Raising a lower bound with batches of operators: 4 electrons in 5 orbitals of trimethylborane with its B–C4 bond stretched to 3.75 Å

Trimethylborane (C₃H₉B, SMILES CB(C)C, with its heavy atoms numbered from the left), with its B–C4 bond stretched from 1.58 to 3.75 Å. Bond lengths in Å: C4–H12 1.09. We keep 4 electrons in 5 localized RHF/cc-pVDZ orbitals, and freeze the other 28. Filled in the mean field: 1 = σ(C4–H12), 2 = σ(B–C4). Empty: 3 = p(B), 4 = σ*(B–C4), 5 = σ*(C4–H12).

Let a_p and b_p remove an up and a down electron from orbital p, and E_pq = a_p†a_q + b_p†b_q. Then H = Σ h_pq E_pq + ½ Σ (pq|rs) (E_pq E_rs − δ_qr E_ps) is defined by these rounded integrals, with h_pq = h_qp and (pq|rs) = (qp|rs) = (rs|pq). Any others are set to zero. That can drop small repulsion integrals, apart from their mean field, which we add to h. With that and the rounding, this H is only a model of the active space. Energies are in millihartree.
h11 = −1931, h22 = −1251, h33 = −577, h44 = −938, h55 = −1072, h12 = −108, h13 = 3, h14 = −8, h15 = −109, h23 = −3, h24 = 302, h25 = −50, h35 = −3, h45 = 28
(11|11) = 690, (11|22) = 321, (11|33) = 129, (11|44) = 261, (11|55) = 628, (22|22) = 374, (22|33) = 241, (22|44) = 338, (22|55) = 324, (33|33) = 485, (33|44) = 348, (33|55) = 128, (44|44) = 389, (44|55) = 263, (55|55) = 625
(12|12) = 17, (14|14) = 14, (15|15) = 151, (23|23) = 13, (24|24) = 137, (25|25) = 16, (34|34) = 20, (45|45) = 12
(11|12) = 20, (11|13) = −3, (11|14) = 19, (11|15) = −2, (11|23) = 2, (11|24) = −129, (11|25) = 30, (11|45) = −8, (22|12) = 20, (22|14) = −13, (22|15) = 61, (22|24) = −57, (22|25) = 4, (33|12) = −4, (33|14) = −15, (33|15) = 8, (33|24) = 116, (33|25) = −2, (44|12) = 7, (44|14) = −13, (44|15) = 48, (44|24) = 29, (55|12) = 15, (55|13) = −3, (55|14) = 18, (55|15) = −5, (55|24) = −133, (55|25) = 23, (55|45) = −3
(12|14) = −13, (12|15) = 14, (12|24) = −15, (12|25) = 12, (12|45) = −10, (14|15) = −7, (14|24) = −5, (14|25) = −8, (14|45) = 9, (15|24) = −41, (15|25) = −4, (15|45) = 10, (23|34) = 15, (24|25) = −5, (24|45) = −2, (25|45) = −13

E₀ is the lowest energy of this finite-basis H for N↑ = 2 up and N↓ = 2 down electrons. Write u_p = a_p†a_p and d_p = b_p†b_p for the occupations. ⟨H⟩ is linear in the moments, the expectation values of normal-ordered products, which make up the reduced density matrices (RDMs). As H is real, we can take the state to be real, so that a product and its adjoint have the same moment. We also average every state over exchanging up and down, so that ⟨d1⟩ = ⟨u1⟩ and so on. Minimizing ⟨H⟩ over all values of the moments that meet a chosen set of necessary conditions is a semidefinite program, and gives a lower bound (the variational 2-RDM method, or bootstrap).

The N-representability conditions that we impose are:
- Sum rules: ⟨(N↑ − 2)X⟩ = ⟨(N↓ − 2)X⟩ = 0, where X is 1, a_p†a_q or b_p†b_q.
- Box bounds: a product of occupations has a moment between 0 and 1, and any other moment is within ±0.5.
- ⟨A†A⟩ ≥ 0 for each single operator A that is a product of one or two creators or annihilators.
- The square O†O has ⟨O†O⟩ ≥ 0 for every real combination O of the operators in a chosen basis, so that their moment matrix ⟨A†B⟩ is positive semidefinite. It has a block for each way of changing N↑ and N↓, up to exchanging them: a†a (with b†b and 1), a†b, aa, ba, a†a†, a†b†, a and a†. Complete blocks give the P (pair), Q (hole pair) and G (particle–hole) conditions.

This H is small enough to diagonalize, so we do that first. To make a trial state, we take the main kets of the exact lowest state, and optimize and round their amplitudes. This trial state, which we don't normalize, gives an upper bound. In its kets, pq creates the singlet pair a_p†b_q† + a_q†b_p†, and pp creates a_p†b_p†.
ψ = 200|11 22⟩ − 68|11 44⟩ + 18|11 24⟩ − 18|22 55⟩ − 7|12 44⟩ + 6|44 55⟩ + 5|15 24⟩ + 3|14 25⟩ − 2|11 33⟩ + 2|11 45⟩ − 2|14 22⟩ − 2|22 44⟩ + 2|22 45⟩ − 2|24 55⟩ + |15 22⟩ + |25 44⟩
Its energy is U ≈ −4113.484, and its correlation energy, counted from its first ket, is 63. The orbitals hold 1.98, 1.78, 0.00, 0.22 and 0.02 electrons. By the gap we mean U minus the lower bound, and by a gain or loss a rise or fall of the lower bound. We also solve with complete blocks beforehand, and use that bound and E₀ to judge our progress and decide when to stop.

We start from the 84 operators that come nearest to annihilating ψ, and add 12 by a quick search that, after each solve, takes the candidate with the highest estimated gain per operator. That gives this basis:
Block a†a: all but the constant, u1, a2†a1, u2, a2†a4, a3†a1, a3†a2, a3†a4, a4†a1, u4, a5†a1, a5†a2, d1, b2†b1, d2, b3†b1, b3†b2, b3†b4, b4†b2, d4, b5†b1, b5†b2 and b5†b4
Block a†b: all but a2†b1, a2†b4, a3†b1, a3†b2, a4†b2, a5†b1, a5†b2 and a5†b4
Block aa: all but a2a1 and a4a1
Block ba: all but b4a1, b1a2, b1a4 and b4a4
Block a†a†: a1†a2†, a1†a3†, a1†a4†, a1†a5†, a2†a4†
Block a†b†: all but a2†b3†, a3†b2†, a3†b3†, a3†b4†, a3†b5†, a4†b3†, a4†b5†, a5†b2†, a5†b3†, a5†b4† and a5†b5†
Block a: a3, a5
Block a†: a1†
The bound is then −4156.1.

For a large molecule, one solve for each operator is too slow, so here we add batches of up to 6. A candidate is an operator or small group that would give its block a negative eigenvalue at the minimizer, and its square is that of the lowest eigenvector. In each round we shortlist up to 80 candidates, by cheap estimates that use ψ. Choices are made before rounding, and ties or very near ties are broken arbitrarily. Gains, losses and computed bounds follow from the rounded gaps, so a very small gain or loss shows as zero. Moments, matrix entries, weights and other diagnostics are each rounded from unrounded values, so they can disagree in the last digits, or show as zero when small. Numbers are computed in floating point unless they are called proved. Proved bounds are rounded outwards, and the windows between them come from the printed numbers, as do percentages. By the minimizer we mean the optimal moments, taken near their analytic centre if they aren't unique.

If a square averages to −v at the minimizer, forcing it up to zero should raise the bound by about kv²/2, where k is its stiffness. A new operator often gains more than that, since it allows other squares too. One extra solve gives the stiffness of every square: 1/k = gᵀ(∇²Φ)⁻¹g, where g is the gradient of that average with respect to the independent moments, and Φ = −μ Σ log det is the interior-point solver's barrier, summed over the blocks and scalar inequalities, at the central path's point with μ = gap/200.

Candidates can overlap, if they push the minimizer the same way. With C_ij = g_iᵀ(∇²Φ)⁻¹g_j, the overlap of two is C_ij/√(C_ii C_jj), and a batch's joint estimate is the maximum of w·v − wᵀCw/2 over weights w ≥ 0. We fill batches in several ways: by violation per operator, by estimate per operator, by whatever adds most to the joint estimate per operator, and by estimate within each of the two most promising blocks, if that gives a full batch that is new. We then solve again for each batch and keep the best. The gains of single candidates and pairs are shown only for comparison, and the pairs are mostly those with the lowest and highest overlaps.

The dual solution is a certificate: it writes ⟨H⟩ as the bound plus nonnegative terms, such as weighted squares. A term's slack is its value in ψ, so the slacks add up to the gap and show where the bound, or ψ, falls short. In a tight certificate, an operator's square can therefore have a large weight only if the operator nearly annihilates ψ. A certificate's split into squares isn't unique, so squares that we quote in different places can come from different splits.

Round 1. The gap is 42.6.
Slack in each block or other part of the certificate, leaving out any that rounds to zero: box bounds 0.8, single operators 0.8, a†a 13.1, a†b 4.1, aa 0.2, ba 20.7, a†b† 2.9.
Terms with most slack, taking at most one from each block: the square of b5a5 + 0.23 b1a1 + 0.2 b2a5 + 0.17 b5a2 + … with weight 630 has 13; the square of b1†b5 + 0.95 a1†a5 − 0.85 b2†b4 − 0.57 a4†a2 + … with weight 101 has 9.
The off-diagonal moments that lower the minimizer's energy most, relative to ψ, are ⟨a1†b1†b5a5⟩ = −0.20 (−0.09 in ψ; coefficient 302 in ⟨H⟩, counting every term with this moment), ⟨a2†a4⟩ = 0.030 (0.052 in ψ; coefficient 1208 in ⟨H⟩) and ⟨a2†b4†b2a4⟩ = −0.08 (0.01 in ψ; coefficient 274 in ⟨H⟩).
The candidates in any of the batches:
add | lowest eigenvector of the enlarged matrix | eigenvalue −v | eigenvector's square in ψ | k | kv²/2 | gain
u1 | 0.4 b2†b4 − 0.4 b1†b5 − 0.4 a1†a5 − 0.05 u1 + … | −0.0021 | 0.020 | 25000 | 0.1 | 0.3
u1, a2†a4, d4 | 0.5 d4 + 0.5 b2†b4 + 0.5 a2†a4 − 0.3 b1†b5 + … | −0.060 | 0.028 | 1700 | 3.1 | 8.0
a5†a1 | 0.7 b1†b5 − 0.5 b2†b4 − 0.3 a4†a2 + 0.2 a5†a1 + … | −0.040 | 0.034 | 4900 | 3.9 | 7.8
a5†a1, b4†b2 | 0.7 b1†b5 + 0.4 a1†a5 − 0.4 b2†b4 − 0.3 a4†a2 + … | −0.071 | 0.060 | 4900 | 12 | 13.7
b4†b2 | 0.6 a1†a5 + 0.6 b1†b5 − 0.3 a4†a2 − 0.2 b4†b2 + … | −0.042 | 0.068 | 5300 | 4.7 | 7.2
b5†b1 | 0.7 a1†a5 − 0.5 b2†b4 − 0.3 a4†a2 + 0.2 b5†b1 + … | −0.038 | 0.032 | 6000 | 4.3 | 6.2
a2†b4 | 0.6 a2†b4 + 0.5 a2†b2 − 0.5 a4†b4 + 0.2 a1†b4 + … | −0.064 | 0.015 | 1600 | 3.3 | 6.2
b4a4 | 0.8 b4a4 + 0.4 b3a3 + 0.3 b4a2 + 0.3 b2a4 + … | −0.15 | 0.002 | 760 | 8.6 | 18.4
a2†a5† | 0.9 a1†a5† + 0.3 a2†a5† − 0.2 a1†a4† − 0.2 a1†a2† + … | −0.0061 | 0.0063 | 8400 | 0.2 | 0.3
a4†b5† | 0.7 a2†b1† + 0.5 a1†b2† − 0.3 a4†b1† − 0.2 a4†b5† + … | −0.038 | 0.030 | 3400 | 2.5 | 2.8
Some pairs of them:
one | other | overlap | gain from both
u1, a2†a4, d4 | a2†b4 | 0.65 | 8.8
a5†a1 | b4a4 | −0.26 | 25.0
a2†b4 | b4a4 | 0.79 | 18.7
The batches:
filled by | candidates | sum of estimates | joint estimate | gain
most violated | b4a4; a2†b4; b4†b2; a5†a1; b5†b1; a4†b5† | 27.3 | 26 | 31.9
highest estimates | b4a4; a5†a1, b4†b2; b5†b1; a2†b4; a4†b5† | 30.7 | 25 | 31.9
best joint estimate | b4a4; a5†a1; b5†b1; b4†b2; u1; a2†a5† | 21.8 | 29 | 32.4
block a†a only | a5†a1, b4†b2; b5†b1; u1, a2†a4, d4 | 19.4 | 17 | 27.1
We keep u1, a5†a1, b4†b2, b5†b1, b4a4 and a2†a5†.

Round 2. The gap is 10.21.
Terms with most slack: the square of a1†b1† + 0.52 a1†b5† − 0.52 a5†b1† − 0.28 a2†b4† + … with weight 171 has 2.0; the square of a1†a5 + 0.97 b1†b5 + 0.32 u5 − 0.26 d5 + … with weight 306 has 1.4.
Off the diagonal, the energy is lowered most by ⟨a1†b1†b5a5⟩ = −0.119 (−0.089 in ψ; coefficient 302 in ⟨H⟩), ⟨d2a1†a5⟩ = −0.022 (0.004 in ψ; coefficient 244 in ⟨H⟩) and ⟨u2a1†a5⟩ = −0.016 (0.006 in ψ; coefficient 196 in ⟨H⟩).
The candidates in any of the batches:
add | eigenvector | −v | in ψ | k | kv²/2 | gain
u2 | 0.6 b1†b5 + 0.5 a1†a5 + 0.3 u2 − 0.3 u1 + … | −0.014 | 0.0088 | 3200 | 0.31 | 1.09
a3†a1 | 0.9 b1†b5 − 0.1 d3 + 0.1 u5 + 0.004 a3†a1 + … | −0.000018 | 0.0021 | 310000 | <0.01 | 0.00
u4 | 0.6 b1†b5 + 0.6 a1†a5 − 0.3 u4 − 0.3 b2†b4 + … | −0.014 | 0.0090 | 2200 | 0.22 | 1.02
d2 | 0.6 a1†a5 + 0.5 b1†b5 + 0.3 d2 − 0.3 u1 + … | −0.015 | 0.010 | 2400 | 0.27 | 1.16
d4 | 0.6 a1†a5 + 0.6 b1†b5 − 0.3 d4 − 0.3 b2†b4 + … | −0.014 | 0.0091 | 1700 | 0.17 | 1.02
b5†b2 | 0.8 a1†a4 − 0.3 a2†a5 + 0.2 a1†a5 − 0.09 b5†b2 + … | −0.0057 | 0.010 | 15000 | 0.24 | 0.47
a4†b2 | 0.7 a4†b4 + 0.5 a5†b5 − 0.4 a1†b5 − 0.1 a4†b2 + … | −0.0045 | 0.0029 | 9500 | 0.10 | 0.21
b1a2 | 0.6 b5a4 + 0.6 b4a5 + 0.3 b4a4 − 0.1 b1a2 + … | −0.0091 | 0.010 | 29000 | 1.2 | 1.10
b1a4 | 0.7 b5a4 + 0.5 b2a5 + 0.3 b5a3 − 0.3 b1a4 + … | −0.011 | 0.010 | 920 | 0.06 | 1.06
a2†a3† | 0.9 a1†a5† − 0.3 a2†a4† − 0.3 a1†a4† + 0.007 a2†a3† + … | −0.0000052 | 0.0011 | 220000 | <0.01 | 0.00
a3†b4† | 0.7 a2†b2† + 0.5 a2†b4† + 0.4 a4†b2† − 0.016 a3†b4† + … | −0.00022 | 0.0011 | 53000 | <0.01 | 0.01
a4†b3† | 0.7 a2†b2† + 0.4 a4†b2† + 0.4 a2†b4† − 0.016 a4†b3† + … | −0.00021 | 0.0010 | 52000 | <0.01 | 0.01
a4†b5† | 0.7 a2†b2† + 0.3 a1†b1† + 0.3 a1†b2† − 0.05 a4†b5† + … | −0.0010 | 0.0042 | 49000 | 0.02 | 0.09
a5†b2† | 0.5 a1†b1† + 0.4 a1†b5† + 0.4 a5†b1† + 0.2 a5†b2† + … | −0.0026 | 0.010 | 23000 | 0.08 | 0.18
a5†b4† | 0.5 a2†b1† + 0.5 a2†b2† + 0.5 a1†b5† − 0.07 a5†b4† + … | −0.0025 | 0.0068 | 44000 | 0.14 | 0.44
a5†b5† | a1†b1† + 0.1 a5†b5† + 0.1 a2†b2† + 0.07 a2†b5† + … | −0.013 | 0.0015 | 38000 | 3.2 | 3.11
Some pairs of them:
one | other | overlap | gain from both
u4 | d4 | 0.99 | 1.08
d4 | b5†b2 | 0.19 | 1.26
d4 | a2†a3† | −0.34 | 1.02
a3†b4† | a4†b3† | 1.00 | 0.02
The batches:
filled by | candidates | sum of estimates | joint estimate | gain
most violated | d2; d4; u2; u4; a5†b5†; b1a4 | 4.23 | 3.6 | 5.49
highest estimates | a5†b5†; b1a2; u2; d2; b5†b2; u4 | 5.44 | 4.6 | 5.77
best joint estimate | a5†b5†; b1a2; a3†a1; u2; a2†a3†; a4†b2 | 4.81 | 4.9 | 5.39
block a†b† only | a5†b5†; a5†b4†; a5†b2†; a4†b5†; a3†b4†; a4†b3† | 3.44 | 3.7 | 4.16
We keep u2, u4, d2, b5†b2, b1a2 and a5†b5†. To see why u2 and u1 go together, note that u2|11 22⟩ = u1|11 22⟩. So this ket of ψ is annihilated by u2 − u1. Its square averages to 0.12 in ψ, against 0.89 for u2 alone. The new certificate has u2 in the square of u1 − 0.98 u4 − 0.85 u3 − 0.54 u2 + …, with weight 44.

Round 3. The gap is 4.44.
Terms with most slack: the square of b5a4 + b4a5 + 0.69 b4a2 + 0.69 b2a4 + … with weight 49 has 0.7; the square of b1†b5 − 0.46 b1†b2 − 0.43 d5 − 0.39 b4†b5 + … with weight 91 has 0.6.
Off the diagonal, the energy is lowered most by ⟨a1†b1†b5a5⟩ = −0.098 (−0.089 in ψ; coefficient 302 in ⟨H⟩), ⟨a1†a5⟩ = 0.010 (0.006 in ψ; coefficient −436 in ⟨H⟩) and ⟨a1†b2†b5a4⟩ = 0.06 (0.01 in ψ; coefficient −32 in ⟨H⟩).
The candidates in any of the batches:
add | eigenvector | −v | in ψ | k | kv²/2 | gain
a2†a4 | 0.7 a2†a4 + 0.5 b2†b4 + 0.3 a1†a4 + 0.2 b4†b2 + … | −0.0036 | 0.0016 | 24000 | 0.16 | 0.49
a4†a1 | 0.4 b4†b5 − 0.3 b2†b5 − 0.3 u4 + 0.04 a4†a1 + … | −0.00061 | 0.0041 | 100000 | 0.02 | 0.08
a5†a2 | 0.6 b1†b4 + 0.6 b2†b4 − 0.2 a1†a2 − 0.07 a5†a2 + … | −0.0022 | 0.0043 | 29000 | 0.07 | 0.18
d1 | 0.4 d1 − 0.4 a2†a5 − 0.4 u3 + 0.3 a4†a5 + … | −0.00028 | 0.0031 | 130000 | 0.01 | 0.05
d4 | 0.4 a2†a5 + 0.4 d4 + 0.3 d2 − 0.3 a1†a4 + … | −0.00032 | 0.0024 | 63000 | <0.01 | 0.05
b5†b4 | 0.6 b1†b2 + 0.6 a1†a2 − 0.4 a1†a4 − 0.2 b5†b4 + … | −0.0022 | 0.0075 | 20000 | 0.05 | 0.14
a2†b1 | 0.5 a1†b3 + 0.4 a2†b2 − 0.4 a1†b5 − 0.09 a2†b1 + … | −0.00043 | 0.0021 | 7400 | <0.01 | 0.01
a2†b4 | 0.6 a4†b4 + 0.5 a5†b5 − 0.4 a2†b2 − 0.3 a2†b4 + … | −0.0039 | 0.00061 | 1600 | 0.01 | 0.33
a4†b2 | 0.7 a4†b4 − 0.4 a1†b5 + 0.4 a5†b5 − 0.1 a4†b2 + … | −0.0057 | 0.0023 | 15000 | 0.24 | 0.46
a5†b1 | 0.8 a1†b5 − 0.5 a2†b2 − 0.2 a4†b4 − 0.08 a5†b1 + … | −0.0047 | 0.00044 | 7900 | 0.09 | 0.24
a5†b2 | 0.8 a5†b5 + 0.3 a4†b4 + 0.3 a1†b2 + 0.019 a5†b2 + … | −0.00020 | 0.0029 | 50000 | <0.01 | 0.02
a5†b4 | 0.8 a5†b5 + 0.3 a4†b4 − 0.2 a1†b5 + 0.06 a5†b4 + … | −0.00021 | 0.0018 | 150000 | <0.01 | 0.02
a4a1 | 0.7 a4a2 − 0.6 a5a1 + 0.3 a5a2 − 0.1 a4a1 + … | −0.00094 | 0.00062 | 83000 | 0.04 | 0.16
a4†b5† | 0.7 a2†b2† + 0.4 a1†b2† + 0.3 a4†b4† − 0.06 a4†b5† + … | −0.0018 | 0.0028 | 82000 | 0.13 | 0.16
a4†b5†, a5†b4† | 0.6 a2†b2† + 0.5 a1†b2† + 0.5 a2†b1† − 0.2 a1†b4† + … | −0.0048 | 0.0040 | 26000 | 0.30 | 0.45
a5†b4† | 0.7 a2†b2† + 0.4 a2†b1† − 0.3 a1†b4† − 0.06 a5†b4† + … | −0.0021 | 0.0031 | 96000 | 0.21 | 0.27
Some pairs of them:
one | other | overlap | gain from both
d1 | d4 | 0.77 | 0.05
d1 | a5†b1 | 0.08 | 0.29
a4†b2 | a5†b1 | −0.24 | 0.81
a4†b5† | a5†b4† | 0.94 | 0.45
The batches:
filled by | candidates | sum of estimates | joint estimate | gain
most violated | a4†b2; a5†b1; a2†b4; a2†a4; a4†b5†, a5†b4† | 0.80 | 0.81 | 1.34
highest estimates | a4†b2; a5†b4†; a2†a4; a4†b5†; a5†b1; a5†a2 | 0.90 | 0.73 | 1.39
best joint estimate | a4†b2; a5†b4†; a5†b1; a2†a4; b5†b4; a4a1 | 0.79 | 0.83 | 1.56
block a†b only | a4†b2; a5†b1; a2†b4; a5†b4; a5†b2; a2†b1 | 0.34 | 0.43 | 1.01
block a†a only | a2†a4; a5†a2; b5†b4; a4†a1; d1; d4 | 0.31 | 0.26 | 0.96
We keep a2†a4, b5†b4, a4†b2, a5†b1, a4a1 and a5†b4†.

Round 4. The gap is 2.876.
The candidates in any of the batches:
add | eigenvector | −v | in ψ | k | kv²/2 | gain
a2†a1 | 0.5 a4†a5 + 0.5 b1†b2 − 0.3 b2†b5 − 0.2 a2†a1 + … | −0.0025 | 0.0055 | 9900 | 0.031 | 0.564
a2†a1, b2†b1 | 0.5 a4†a5 + 0.4 b4†b5 + 0.4 b1†b2 + 0.4 a1†a2 + … | −0.0039 | 0.0064 | 11000 | 0.084 | 0.684
a4†a1 | 0.5 b2†b4 + 0.4 u4 − 0.3 u1 − 0.03 a4†a1 + … | −0.00046 | 0.0010 | 240000 | 0.025 | 0.064
a5†a2 | 0.5 b2†b4 + 0.3 u4 − 0.3 a1†a2 − 0.03 a5†a2 + … | −0.00020 | 0.0027 | 280000 | 0.006 | 0.016
d1 | 0.6 u4 − 0.4 d1 + 0.4 u2 − 0.3 d5 + … | −0.00079 | 0.0010 | 160000 | 0.050 | 0.202
b2†b1 | 0.5 a1†a2 + 0.5 b4†b5 + 0.3 b1†b2 − 0.2 b2†b1 + … | −0.0018 | 0.0071 | 5100 | 0.008 | 0.150
d4 | 0.5 u1 − 0.4 d4 − 0.4 d2 + 0.4 u5 + … | −0.00076 | 0.0011 | 170000 | 0.049 | 0.202
a2†b1 | 0.6 a1†b5 − 0.5 a5†b5 − 0.5 a4†b4 − 0.05 a2†b1 + … | −0.00011 | 0.00030 | 150000 | 0.001 | 0.011
a2†b4 | 0.7 a1†b5 − 0.7 a2†b4 + 0.2 a4†b2 − 0.1 a5†b5 + … | −0.0065 | 0.00069 | 3500 | 0.074 | 0.106
a3†b1 | 0.5 a2†b3 + 0.5 a1†b5 − 0.4 a4†b3 − 0.002 a3†b1 + … | −0.0000033 | 0.00020 | 120000 | <0.001 | 0.000
a3†b2 | 0.6 a2†b3 + 0.5 a2†b2 + 0.5 a1†b1 − 0.017 a3†b2 + … | −0.000086 | 0.00039 | 85000 | <0.001 | 0.003
a5†b2 | 0.5 a4†b4 + 0.4 a1†b5 − 0.4 a2†b2 + 0.03 a5†b2 + … | −0.00027 | 0.0013 | 140000 | 0.005 | 0.016
a5†b4 | 0.8 a1†b5 − 0.4 a5†b5 − 0.3 a2†b2 − 0.03 a5†b4 + … | −0.000089 | 0.00061 | 180000 | 0.001 | 0.011
b4a1 | 0.6 b4a2 + 0.5 b4a4 − 0.3 b5a5 − 0.1 b4a1 + … | −0.00072 | 0.00082 | 810 | <0.001 | 0.180
a4†a5† | 0.9 a1†a5† − 0.3 a1†a4† + 0.1 a2†a5† + 0.016 a4†a5† + … | −0.00021 | 0.00067 | 640000 | 0.014 | 0.039
a4†b5† | 0.7 a2†b2† + 0.4 a1†b2† + 0.4 a2†b1† − 0.05 a4†b5† + … | −0.0011 | 0.0019 | 23000 | 0.014 | 0.062
Some pairs of them:
one | other | overlap | gain from both
a2†a1 | b2†b1 | 0.99 | 0.684
d1 | d4 | 0.98 | 0.202
b2†b1 | b4a1 | −0.96 | 0.327
b4a1 | a4†b5† | 0.01 | 0.240
The batches:
filled by | candidates | sum of estimates | joint estimate | gain
most violated | a2†b4; a2†a1; b2†b1; a4†b5†; d1; d4 | 0.226 | 0.17 | 1.401
highest estimates | a2†b4; d1; d4; a2†a1, b2†b1; a4†a1 | 0.282 | 0.19 | 1.423
best joint estimate | a2†b4; a2†a1; b4a1; d1; a4†a5†; a5†b2 | 0.174 | 0.40 | 1.016
block a†a only | d1; d4; a2†a1, b2†b1; a4†a1; a5†a2 | 0.214 | 0.16 | 1.178
block a†b only | a2†b4; a5†b2; a2†b1; a5†b4; a3†b2; a3†b1 | 0.081 | 0.084 | 0.142
We keep a2†a1, a4†a1, d1, b2†b1, d4 and a2†b4. Note that d1|11 22⟩ = u1|11 22⟩. So this ket of ψ is annihilated by d1 − u1. Its square averages to 0.004 in ψ, against 1.0 for d1 alone. The new certificate has d1 in the square of a1†a5 − 0.77 d5 + 0.75 u5 − 0.73 d1 + 0.69 u1 + …, with weight 209.

With 24 operators added, the bound is −4114.937 and the gap is 1.453. We stop here, because little is left to gain in this way.

Gains from completing one block: a†a → 0.010; a†b → 0.048; aa → 0.000; ba → 0.049; a†a† → 0.000; a†b† → 0.041.
Completing every block, which gives all of P, Q and G, would leave a gap of 1.335. Adding the T1 and T2 conditions as well, ⟨O†O + OO†⟩ ≥ 0 for every cubic O, would leave 0.292.

The sum-of-squares certificate for the conditions that we chose, rounded to rational numbers and verified in exact arithmetic, proves E₀ ≥ −4114.938. These are some of its main squares:
weight | operator | slack
620 | a1†a5 + 0.44 b1†b5 + 0.31 u5 + 0.3 u1 + … | 0.21
385 | b1†b5 − 0.22 d3 − 0.22 d4 + 0.19 d1 + … | 0.13
362 | u5 + 0.94 u1 − 0.94 d4 − 0.83 d2 + … | 0.20
115 | a2†b4 − 0.44 a4†b4 + 0.35 a1†b1 + 0.32 a2†b2 + … | 0.08
93 | b4a4 + 0.32 b2a2 − 0.24 b5a4 − 0.24 b4a5 + … | 0.04
77 | b2†b4 + 0.78 a2†a4 + 0.53 d3 + 0.42 d2 + … | 0.16
Since a1†a5 takes an electron from the nearly empty σ*(C4–H12), it nearly annihilates ψ, and its square averages to only 0.0088 there.
Since b1†b5 takes an electron from the nearly empty σ*(C4–H12), it nearly annihilates ψ, and its square averages to only 0.0088 there.
Note that d2|11 22⟩ = u1|11 22⟩. So this ket of ψ is annihilated by d2 − u1. Its square averages to 0.12 in ψ, against 0.89 for d2 alone.

With the trial state, we have proved −4114.938 ≤ E₀ ≤ −4113.484, a window of 1.454, or 2.3% of ψ's correlation energy. Our earlier diagonalization gave E₀ ≈ −4113.775, so the lower bound is off by 1.163 and the upper by 0.291.